Proving the ground-state spin of a seven-site cluster with 16 bonds as a site energy varies

The seven sites have one orbital each, and the 16 bonds are 1–2–…–7, 1–3, 1–5, 1–6, 1–7, 2–5, 2–7, 3–5, 3–6, 4–6 and 4–7. The Hamiltonian is H = −t Σ hᵢⱼ + U Σ nᵢ↑nᵢ↓ + V Σ (nᵢ − 1)(nⱼ − 1), where hᵢⱼ = Σσ (c†ᵢσ cⱼσ + h.c.) hops along a bond. Here t = 1, U = 8 and V = 2 on the bonds, so energies are in units of t.

Let H(λ) be this Hamiltonian with the energy of sites 2 and 4 raised by λ. E(S) is the finite model's lowest energy with seven electrons and total spin S. Which spin is lowest at each point of 4 ≤ λ ≤ 6?

Lower bounds are rounded down, intervals where the spin is proved are rounded inwards, and those that contain a crossing outwards. Percentages come from the printed intervals.

Values on a grid prove nothing in between, but each E is a minimum of functions linear in λ, and so is concave. It therefore lies above the chord through any two lower bounds, between their points, and below the straight line ⟨H(λ)⟩ of any one trial state, whose slope is that state's occupation of the shifted sites. The lower bounds below come from verified Cholesky factorizations (the numbers of multiplets are 784 for S = 1/2 and 392 for S = 3/2; 1.0 s in all), and the lines from the lowest state at each point, rounded upwards.

λ | E(1/2) ≥ | line above E(1/2) | E(3/2) ≥ | line above E(3/2) | other spins ≥
4 | 2.4910 | −1.1669 + 0.9146λ | 2.7559 | 0.2011 + 0.6388λ | 4.2812
5 | 3.2097 | 0.4549 + 0.551λ | 3.2727 | 1.1739 + 0.4198λ | 5.7184
5.5 | 3.4551 | 1.0505 + 0.4373λ | 3.4651 | 1.5226 + 0.3533λ | 6.3978
5.7 | 3.5389 | 1.2476 + 0.4021λ | 3.5335 | 1.6447 + 0.3314λ | 6.6633
6 | 3.6526 | 1.5075 + 0.3576λ | 3.6285 | 1.813 + 0.3027λ | 7.0554

The lines above E(1/2) from λ = 4 and 5 meet at λ ≈ 4.4604, at a height of 2.9126. The nearest rival chord, under E(3/2), is at 2.9938 there and clears both ends too, so S = 1/2 on that whole interval. Between λ = 5.5 and 5.7, the chord under E(3/2) minus the line 1.0505 + 0.4373λ above E(1/2) goes from 0.00945 to −0.00961, which gives S = 1/2 from 5.5 up to 5.599. Between λ = 5.7 and 5.5, the chord under E(1/2) minus the line 1.6447 + 0.3314λ above E(3/2) goes from 0.00522 to −0.0123, which gives S = 3/2 from 5.7 down to 5.641. The points were chosen one at a time, each near the middle of a long stretch that was still open. Using every interval's chords and the lines from its two ends, they decide this much:

point added | proved | share of the range left open
4 and 6 | S = 1/2 on (4, 4.55); S = 3/2 on (5.92, 6) | 69%
5 | S = 1/2 on (4, 5.32); S = 3/2 on (5.84, 6) | 26%
5.5 | S = 1/2 on (4, 5.58); S = 3/2 on (5.75, 6) | 8.5%
5.7 | S = 1/2 on (4, 5.599); S = 3/2 on (5.641, 6) | 2.1%

The doublet and the quartet cross somewhere in 5.599 ≤ λ ≤ 5.641. At λ = 5.7 their lines' slopes are 0.4021 and 0.3314, so raising λ favours the quartet.